Which occupied and virtual blocks of T1 and T2 matter: 8 electrons in 6 orbitals of nitric acid with its O1–N bond stretched to 2.35 Å

Nitric acid (HNO₃, SMILES O[N+](=O)[O-], with its heavy atoms numbered from the left), with its O1–N bond stretched from 1.39 to 2.35 Å. It lies in the xy plane. Bond lengths in Å: N–O3 1.19; N–O4 1.17. We keep 8 electrons in 6 localized RHF/6-31G orbitals, and freeze the other 24. Filled in the mean field: 1 = σ(O1–N), 2 = πz(N–O4), 3 = p(O3), 4 = pz(O1). Empty: 5 = πz*(O3–N–O4), 6 = σ*(O1–N–O4).

H = Σ h_pq E_pq + ½ Σ (pq|rs)(E_pq E_rs − δ_qr E_ps), where E_pq = a_p†a_q + b_p†b_q, and a and b annihilate up and down electrons. Our bounds are for this finite model, defined by these rounded integrals, with h_pq = h_qp, (pq|rs) = (qp|rs) = (rs|pq) and all others zero. Repulsion integrals under 2 were replaced by their mean field. All energies are in millihartree.
h11 = −3356, h22 = −2898, h33 = −2880, h44 = −2894, h55 = −2836, h66 = −3002, h13 = 99, h16 = 87, h24 = −7, h25 = 234, h36 = −127, h45 = 1
(11|11) = 578, (11|22) = 343, (11|33) = 312, (11|44) = 399, (11|55) = 427, (11|66) = 481, (22|22) = 630, (22|33) = 280, (22|44) = 182, (22|55) = 496, (22|66) = 340, (33|33) = 696, (33|44) = 207, (33|55) = 430, (33|66) = 336, (44|44) = 785, (44|55) = 196, (44|66) = 451, (55|55) = 563, (55|66) = 386, (66|66) = 471
(12|12) = 14, (13|13) = 20, (14|14) = 12, (15|15) = 34, (16|16) = 176, (25|25) = 143, (26|26) = 8, (34|34) = 2, (35|35) = 10, (36|36) = 69, (46|46) = 19, (56|56) = 15
(11|13) = −19, (11|16) = −101, (11|24) = 2, (11|25) = −87, (11|36) = 55, (22|13) = −26, (22|16) = −92, (22|24) = −2, (22|25) = 106, (22|36) = 9, (22|45) = −7, (33|13) = −40, (33|16) = −53, (33|24) = 2, (33|25) = −77, (33|36) = −134, (33|45) = −5, (44|13) = 64, (44|16) = 165, (44|24) = −2, (44|25) = −17, (44|36) = 97, (44|45) = 17, (55|13) = −46, (55|16) = −139, (55|25) = −48, (55|36) = −25, (55|45) = −7, (66|13) = 4, (66|16) = −11, (66|25) = −40, (66|36) = 45, (66|45) = 3
(12|14) = 2, (12|15) = −21, (12|26) = −6, (12|56) = 12, (13|16) = 54, (13|25) = 15, (13|36) = 18, (13|45) = 3, (14|15) = −2, (14|34) = 5, (14|46) = 15, (14|56) = 2, (15|26) = 10, (15|35) = −2, (15|56) = −18, (16|24) = −2, (16|25) = 47, (16|36) = 25, (16|45) = 8, (23|35) = −3, (24|25) = −3, (25|36) = 10, (26|56) = −5, (34|46) = 7, (36|45) = 3

We want the energy E of the lowest singlet to within 0.15, using only some blocks of the three-index conditions. A block takes each factor from one class of the mean field's orbitals: occupied (o), {1,2,3,4}; virtual (v), {5,6}. The variational 2-RDM (two-electron reduced density matrix) lower bound, or bootstrap, is a semidefinite program. Its unknowns are the one- and two-body moments (expectation values), and it minimizes ⟨H⟩ under conditions that the true state meets. The moments that it finds, the minimizer, need not be those of any state. They can be taken real, and averaged over spin rotations and the changes of orbitals' signs that leave H unchanged. We start with the sum rules ⟨N⟩ = 8, ⟨E_pq N⟩ = 8⟨E_pq⟩ and ⟨S²⟩ = 0, and with ⟨O†O⟩ ≥ 0 for every O that removes two electrons (the P condition), adds two (Q) or moves one (G). At each step we try further conditions, shortlist them, and from that list keep the cheapest that meets the target, or else the cheapest that gains at least nine tenths as much as the best. A new block can be a matrix of its own, or share one with other blocks, which adds the entries between them. If it joins the last matrix that we kept, we count only the rise in cost.

For orbital 1, say, α1 = a1†a1, β1 = b1†b1, α1′ = 1 − α1, n1 = E11, m1 = 2 − n1, S1 is its spin, and z1 and d1 project on zero and double occupation. A configuration lists the number of electrons in each orbital. The upper bound comes from a trial state, here the lowest singlet eigenvector, at −14653.381. Its main configurations, with their weights rounded down, are 222200 88.7%, 022202 4.7%, 202220 2.2%, 121202 1.3%, 220202 0.64%, 112211 0.62%. Numbers are computed in floating point unless they are called proved. Proved bounds are rounded outwards. Unproved energies and gains can be off by 1 in their last digit, as we round them so that they add up. Working uses the printed numbers, an expectation value given without working uses the unrounded moments, and a 0 may be a small number rounded.

Step 1. P, Q and G give −14659.938, which leaves a gap of 6.557. We show a few of the moments, rounded, in units of 10⁻⁴. We mostly pick ones that differ a lot from the trial state's, or that a test below depends on.
moment | meaning | trial state | minimizer
m4 | holes in pz(O1) | 27 | 407
m1m2 | holes in σ(O1–N) times holes in πz(N–O4) | 158 | 352
m2n5 | holes in πz(N–O4) times electrons in πz*(O3–N–O4) | 1146 | 1391
m4n6 | holes in pz(O1) times electrons in σ*(O1–N–O4) | 37 | 555
S4·S6 | spin correlation of pz(O1) and σ*(O1–N–O4) | 0 | −139
E61 | an electron from σ(O1–N) to σ*(O1–N–O4) | 559 | 644
E63 | an electron from p(O3) to σ*(O1–N–O4) | 363 | 512
Against the trial state, the minimizer changes the terms of H that move no electrons by +11.72. Among the others, it saves most on moving an electron from σ(O1–N) to σ*(O1–N–O4) (−7.21), then an electron from p(O3) to σ*(O1–N–O4) (−3.90), then a pair from πz(N–O4) to πz*(O3–N–O4) (−3.28).
With K = n5 + n6 electrons excited, ⟨K(K − 1)⟩/⟨K⟩ would be 1 for double excitations alone. It is 1.06 in the trial state and 1.39 in the minimizer, whose excitations come in larger bunches.

To find the numbered tests, we scan thousands of simple three-index inequalities at the minimizer, and pick a few that it breaks, favouring short ones with a large estimated gain.

Erdahl's T2 condition is ⟨O†O + OO†⟩ ≥ 0 for any sum O of products of a creator followed by two annihilators. The three-body terms cancel.
(1) This tests the amplitude for moving a pair from σ(O1–N) to πz*(O3–N–O4) with the T2 operators u = a1†a2a5, v = b6†a5b5 and w = b5†b1a2, writing (u,v) for ⟨u†v + vu†⟩.
(u,u) = ⟨α1′α2α5 + α1α2′α5′⟩ = ⟨½ m2 − ¼ m1m2 + ¼ m1n5 − ¼ m2n5 − ⅓ S1·S2 − ⅓ S1·S5 + ⅓ S2·S5⟩ = ½(753) − ¼(352) + ¼(445) − ¼(1391) − ⅓(−42) − ⅓(42) + ⅓(−86) ≈ 23.3
(v,v) = ⟨α5β5β6′ + α5′β5′β6⟩ = ⟨½ n6 + d5 − ½ n5n6⟩ = ½(2009) + 336 − ½(811) = 935
(w,w) = ⟨β1α2β5′ + β1′α2′β5⟩ = ⟨1 − ½ m1 − ½ m2 − ½ n5 + ¼ m1m2 + ¼ m1n5 + ¼ m2n5 − ⅓ S1·S2 − ⅓ S1·S5 + ⅓ S2·S5⟩ = 10000 − ½(1302) − ½(753) − ½(854) + ¼(352) + ¼(445) + ¼(1391) − ⅓(−42) − ⅓(42) + ⅓(−86) ≈ 9064
(u,v) = ⟨−a2†b6†b5a1⟩ = ⟨−⅓ E21E65 − ⅙ E61E25⟩ = −⅓(−672) − ⅙(494) ≈ 142
(u,w) = ⟨−a5†b5†b1a1⟩ = ⟨−½ E51²⟩ = −½(−923) = 461.5
(v,w) = 0
For O = 20u − 3v − w, (O,O) = 400(23.3) + 9(935) + 9064 − 120(142) − 40(461.5) + 6(0) = −8701, which is impossible. The trial state gives 5297.

(2) This tests the amplitude for moving a pair from σ(O1–N) to πz*(O3–N–O4) with the T2 operators u = E15a2, v = E12a2 and w = E51a2.
(u,u) = ⟨m2 − ½ m1m2 + ½ m1n5 − ½ m2n5 − 2 S1·S5⟩ = 753 − ½(352) + ½(445) − ½(1391) − 2(42) = 20
(v,v) = ⟨½ m1 + z2 − ½ m1m2⟩ = ½(1302) + 298 − ½(352) = 773
(w,w) = ⟨2 − m1 − m2 − n5 + ½ m1m2 + ½ m1n5 + ½ m2n5 − 2 S1·S5⟩ = 20000 − 1302 − 753 − 854 + ½(352) + ½(445) + ½(1391) − 2(42) = 18101
(u,v) = ⟨−½ E52m2 + ½ E51E12⟩ = −½(239) + ½(−53) = −146
(u,w) = ⟨E51²⟩ = −923
(v,w) = ⟨½ E21E51⟩ = ½(−58) = −29
For O = 20u + 4v + w, (O,O) = 400(20) + 16(773) + 18101 + 160(−146) + 40(−923) + 8(−29) = −22043, which is impossible. The trial state gives 17253.

T1 is like T2, but for products of three annihilators.
A condition's cost is its number of Lagrange multipliers: one for an equation or inequality, and r(r + 1)/2 for each spin block with r rows, which makes 2034 for P, Q and G. Its least eigenvalue is that of its matrix at the current minimizer, in the moments' units, with a row for each distinct product of operators. Its gain is the rise in the bound when we add it and solve again.
condition | cost | least eigenvalue | gain
T1 on ooo | 220 | 8760 | 0.000
T1 on oov | 606 | −15 | 0.022
T1 on ovv | 146 | −18 | 0.048
T1 on vvv | 3 | 8815 | 0.000
T2 on o†oo | 2380 | −11 | 0.077
T2 on o†ov | 2608 | −38 | 0.333
T2 on o†vv | 146 | 8644 | 0.000
T2 on v†oo | 606 | 8643 | 0.000
T2 on v†ov | 664 | −32 | 0.096
T2 on v†vv | 39 | 62 | 0.000
We keep T2 on o†ov, and the gap falls to 6.224.

Step 2.
moment | meaning | trial state | minimizer
m4 | holes in pz(O1) | 27 | 461
m2n5 | holes in πz(N–O4) times electrons in πz*(O3–N–O4) | 1146 | 1402
n5n6 | electrons in πz*(O3–N–O4) times electrons in σ*(O1–N–O4) | 207 | 840
S4·S6 | spin correlation of pz(O1) and σ*(O1–N–O4) | 0 | −171
E61 | an electron from σ(O1–N) to σ*(O1–N–O4) | 559 | 685
⟨K(K − 1)⟩/⟨K⟩ is 1.39, against 1.06 in the trial state.

(3) This tests the amplitude for moving a pair from σ(O1–N) to πz*(O3–N–O4) with the T2 operators u = b1†a2a5, v = b6†a2a5 and w = b5†a1a2.
(u,u) = ⟨β1′α2α5 + β1α2′α5′⟩ = ⟨½ m2 − ¼ m1m2 + ¼ m1n5 − ¼ m2n5 + ⅓ S1·S2 + ⅓ S1·S5 + ⅓ S2·S5⟩ = 17
(v,v) = ⟨α2α5β6′ + α2′α5′β6⟩ = ⟨½ n5 − ¼ m2n5 + ¼ m2n6 − ¼ n5n6 + ⅓ S2·S5 + ⅓ S2·S6 + ⅓ S5·S6⟩ = 9
(w,w) = ⟨α1α2β5′ + α1′α2′β5⟩ = ⟨1 − ½ m1 − ½ m2 − ½ n5 + ¼ m1m2 + ¼ m1n5 + ¼ m2n5 + ⅓ S1·S2 + ⅓ S1·S5 + ⅓ S2·S5⟩ = 9058
(u,v) = ⟨b6†b1α2′ − b6†b1α5⟩ = ⟨⅓ E61m2 − ⅓ E61n5 − ⅙ E62E21 − ⅙ E51E65⟩ = −18
(u,w) = ⟨a5†b5†b1a1⟩ = ⟨½ E51²⟩ = −490
(v,w) = ⟨a5†b5†b6a1⟩ = ⟨½ E51E56⟩ = 3
For O = 18u + 11v + w, (O,O) = 324(17) + 121(9) + 9058 + 396(−18) + 36(−490) + 22(3) = −9047, which is impossible. The trial state gives 4064.

(4) This tests the amplitude for moving an electron from σ(O1–N) to σ*(O1–N–O4) with the T2 operators u = E15a2, v = E65a2 and w = E51a2.
(u,u) = ⟨m2 − ½ m1m2 + ½ m1n5 − ½ m2n5 − 2 S1·S5⟩ = 49
(v,v) = ⟨n5 − ½ m2n5 + ½ m2n6 − ½ n5n6 − 2 S5·S6⟩ = 135
(w,w) = ⟨2 − m1 − m2 − n5 + ½ m1m2 + ½ m1n5 + ½ m2n5 − 2 S1·S5⟩ = 18131
(u,v) = ⟨½ E61m2 + E51E65⟩ = 107
(u,w) = ⟨E51²⟩ = −981
(v,w) = ⟨E51E56⟩ = 7
For O = 19u − 10v + w, (O,O) = 361(49) + 100(135) + 18131 − 380(107) + 38(−981) − 20(7) = −28758, which is impossible. The trial state gives 16404.

From here on we list a block on its own only if its least eigenvalue is negative, and among the six lowest for single blocks. We try only a few shared matrices: up to five that add a block to the last matrix that we kept and, from step 3, up to two that pair new blocks of the other type, T1 or T2. Where there are more to choose from, we compare their least eigenvalues, and favour low ones. We solve with 14 conditions, and list 8.
condition | cost | least eigenvalue | gain
T1 on oov | 606 | −2.2 | 0.002
T2 on o†oo | 2380 | −7.2 | 0.041
T2 on v†ov | 664 | −11 | 0.025
T2 on o†ov and o†oo in one matrix | 7244 | −58 | 1.853
T2 on o†ov and o†vv in one matrix | 1298 | −14 | 0.222
T2 on o†ov and v†oo in one matrix | 3038 | −49 | 1.236
T2 on o†ov and v†ov in one matrix | 3224 | −48 | 1.429
T2 on o†ov and v†vv in one matrix | 615 | −26 | 0.366
We keep T2 on o†ov and o†oo in one matrix, and the gap falls to 4.371.

Step 3.
moment | meaning | trial state | minimizer
m4 | holes in pz(O1) | 27 | 351
m2n5 | holes in πz(N–O4) times electrons in πz*(O3–N–O4) | 1146 | 1296
n5n6 | electrons in πz*(O3–N–O4) times electrons in σ*(O1–N–O4) | 207 | 624
S4·S6 | spin correlation of pz(O1) and σ*(O1–N–O4) | 0 | −119
E61 | an electron from σ(O1–N) to σ*(O1–N–O4) | 559 | 614
⟨K(K − 1)⟩/⟨K⟩ is 1.30, against 1.06 in the trial state.

(5) This tests the amplitude for moving an electron from σ(O1–N) to σ*(O1–N–O4) with the T2 operators u = E15a2, v = E65a2 and w = E64a2.
(u,u) = ⟨m2 − ½ m1m2 + ½ m1n5 − ½ m2n5 − 2 S1·S5⟩ = 62
(v,v) = ⟨n5 − ½ m2n5 + ½ m2n6 − ½ n5n6 − 2 S5·S6⟩ = 128
(w,w) = ⟨2 − m2 − m4 − n6 + ½ m2m4 + ½ m2n6 + ½ m4n6 − 2 S4·S6⟩ = 17752
(u,v) = ⟨½ E61m2 + E51E65⟩ = 127
(u,w) = ⟨E51E64⟩ = 508
(v,w) = ⟨E54 − ½ E54m2 + E64E56⟩ = −426
For O = 19u − 15v − w, (O,O) = 361(62) + 225(128) + 17752 − 570(127) − 38(508) + 30(−426) = −35540, which is impossible. The trial state gives 27095.

(6) This tests the amplitude for moving an electron from σ(O1–N) to σ*(O1–N–O4) with the T1 operators u = a1a2b5, v = b1a2a5 and w = a2b5a6.
(u,u) = ⟨α1α2β5 + α1′α2′β5′⟩ = ⟨½ n5 + ¼ m1m2 − ¼ m1n5 − ¼ m2n5 + ⅓ S1·S2 − ⅓ S1·S5 − ⅓ S2·S5⟩ = 57
(v,v) = ⟨β1α2α5 + β1′α2′α5′⟩ = ⟨½ n5 + ¼ m1m2 − ¼ m1n5 − ¼ m2n5 − ⅓ S1·S2 − ⅓ S1·S5 + ⅓ S2·S5⟩ = 36
(w,w) = ⟨α2β5α6 + α2′β5′α6′⟩ = ⟨½ m2 − ¼ m2n5 − ¼ m2n6 + ¼ n5n6 − ⅓ S2·S5 + ⅓ S2·S6 − ⅓ S5·S6⟩ = 77
(u,v) = ⟨−a1†b5†b1a5⟩ = ⟨⅔ S1·S5⟩ = 14
(u,w) = ⟨−a6†a1α2′ + a6†a1β5⟩ = ⟨−⅙ E61m2 + ⅓ E61n5 − ⅙ E62E21 + ⅙ E51E65⟩ = 56
(v,w) = ⟨−a6†b5†b1a5⟩ = ⟨−⅙ E61n5 − ⅓ E51E65⟩ = −52
For O = u − v − w, (O,O) = 57 + 36 + 77 − 2(14) − 2(56) + 2(−52) = −74, which is impossible. The trial state gives 39.

We solve with 14 conditions, and list 9.
condition | cost | least eigenvalue | gain
T1 on oov | 606 | −2.3 | 0.002
T1 on ovv | 146 | −22 | 0.063
T2 on v†ov | 664 | −26 | 0.123
T2 on o†ov, o†oo and o†vv in one matrix | 2418 | −27 | 0.558
T2 on o†ov, o†oo and v†oo in one matrix | 5374 | −43 | 1.218
T2 on o†ov, o†oo and v†ov in one matrix | 5656 | −54 | 1.356
T2 on o†ov, o†oo and v†vv in one matrix | 1175 | −61 | 0.449
T1 on oov and ovv in one matrix | 1312 | −80 | 0.469
T1 on ooo and ovv in one matrix | 702 | −41 | 0.224
The last addition has raised the gain of T2 on v†ov from 0.025 to 0.123. We keep T2 on o†ov, o†oo and v†ov in one matrix, and the gap falls to 3.015.

Step 4.
moment | meaning | trial state | minimizer
m4 | holes in pz(O1) | 27 | 355
m4n6 | holes in pz(O1) times electrons in σ*(O1–N–O4) | 37 | 471
S4·S6 | spin correlation of pz(O1) and σ*(O1–N–O4) | 0 | −115
E61 | an electron from σ(O1–N) to σ*(O1–N–O4) | 559 | 642
E63 | an electron from p(O3) to σ*(O1–N–O4) | 363 | 390
Against the trial state, the minimizer changes the terms of H that move no electrons by +8.65. Among the others, it saves most on moving an electron from σ(O1–N) to σ*(O1–N–O4) (−7.11), then an electron from p(O3) to σ*(O1–N–O4) (−2.78).

We solve with 12 conditions, and list 5.
condition | cost | least eigenvalue | gain
T2 on o†ov, o†oo, v†ov and o†vv in one matrix | 2994 | −53 | 1.678
T2 on o†ov, o†oo, v†ov and v†oo in one matrix | 6590 | −28 | 1.617
T2 on o†ov, o†oo, v†ov and v†vv in one matrix | 1463 | −23 | 0.231
T1 on oov and ovv in one matrix | 1312 | −25 | 0.183
T1 on ooo and ovv in one matrix | 702 | −9.9 | 0.034
We keep T2 on o†ov, o†oo, v†ov and o†vv in one matrix, and the gap falls to 1.337.

Step 5.
moment | meaning | trial state | minimizer
m4 | holes in pz(O1) | 27 | 306
m2n6 | holes in πz(N–O4) times electrons in σ*(O1–N–O4) | 194 | 291
S4·S6 | spin correlation of pz(O1) and σ*(O1–N–O4) | 0 | −98
E61 | an electron from σ(O1–N) to σ*(O1–N–O4) | 559 | 635
E61n5 | an electron from σ(O1–N) to σ*(O1–N–O4), times electrons in πz*(O3–N–O4) | 101 | 181

(7) This tests the amplitude for moving two electrons from σ(O1–N) and πz*(O3–N–O4) to πz(N–O4) and σ*(O1–N–O4) with the T1 operators u = a2a5b6, v = b1a2a5 and w = a1a5b5.
(u,u) = ⟨α2α5β6 + α2′α5′β6′⟩ = ⟨½ m2 − ¼ m2n5 − ¼ m2n6 + ¼ n5n6 + ⅓ S2·S5 − ⅓ S2·S6 − ⅓ S5·S6⟩ = 24
(v,v) = ⟨β1α2α5 + β1′α2′α5′⟩ = ⟨½ n5 + ¼ m1m2 − ¼ m1n5 − ¼ m2n5 − ⅓ S1·S2 − ⅓ S1·S5 + ⅓ S2·S5⟩ = 41
(w,w) = ⟨α1α5β5 + α1′α5′β5′⟩ = ⟨½ m1 + d5 − ½ m1n5⟩ = 808
(u,v) = ⟨−b6†b1α2′ + b6†b1α5⟩ = ⟨−⅓ E61m2 + ⅓ E61n5 + ⅙ E62E21 + ⅙ E51E65⟩ = 16
(u,w) = ⟨a2†b6†b5a1⟩ = ⟨⅓ E21E65 + ⅙ E61E25⟩ = −131
(v,w) = ⟨a1†b5†b1a2⟩ = ⟨−⅙ E52m1 + ⅓ E51E12⟩ = 21
For O = 6u − 3v + w, (O,O) = 36(24) + 9(41) + 808 − 36(16) + 12(−131) − 6(21) = −233, which is impossible. The trial state gives 257.

We solve with 10 conditions, and list 5.
condition | cost | least eigenvalue | gain
T1 on ovv | 146 | −2.9 | 0.002
T2 on o†ov, o†oo, v†ov, o†vv and v†oo in one matrix | 7150 | −27 | 0.868
T2 on o†ov, o†oo, v†ov, o†vv and v†vv in one matrix | 1599 | −28 | 0.499
T1 on oov and ovv in one matrix | 1312 | −25 | 0.136
T1 on ooo and ovv in one matrix | 702 | −9.4 | 0.023
We keep T2 on o†ov, o†oo, v†ov, o†vv and v†oo in one matrix, and the gap falls to 0.469.

Step 6.
moment | meaning | trial state | minimizer
m4 | holes in pz(O1) | 27 | 144
m4n6 | holes in pz(O1) times electrons in σ*(O1–N–O4) | 37 | 198
S4·S6 | spin correlation of pz(O1) and σ*(O1–N–O4) | 0 | −45
E61 | an electron from σ(O1–N) to σ*(O1–N–O4) | 559 | 597
E63 | an electron from p(O3) to σ*(O1–N–O4) | 363 | 401

We solve with 8 conditions, and list 3.
condition | cost | least eigenvalue | gain
T2 on o†ov, o†oo, v†ov, o†vv, v†oo and v†vv in one matrix | 1879 | −6.6 | 0.217
T1 on oov and ovv in one matrix | 1312 | −5.3 | 0.014
T1 on ooo and ovv in one matrix | 702 | −1.5 | 0.001
We keep T2 on o†ov, o†oo, v†ov, o†vv, v†oo and v†vv in one matrix, and the gap falls to 0.252.

In one more step we solve with 6 conditions, but find none that narrows the gap, so we stop.

T2′ extends T2 by letting each of its two squares add its own single annihilators, on any of the same orbitals, to O.
These six additions cost 27531, and fall short of the target. For comparison, P, Q and G would leave 4.670 with all of T1 at a cost of 2695, or 0.252 with all of T2′ at a cost of 30201.

For the conditions that we kept, the Lagrange multipliers write H as a constant plus terms with nonnegative expectation values (a sum-of-squares certificate, too long to print). Rounding them and the trial state, checking in exact arithmetic and rounding the result outwards proves −14653.634 ≤ E ≤ −14653.381.
Evaluating the certificate in the trial state shows where the remaining gap is, rounded so as to add up: 0.030 in Q, 0.025 in G and 0.197 in T2 on o†ov, o†oo, v†ov, o†vv, v†oo and v†vv in one matrix. The other condition has under 0.001.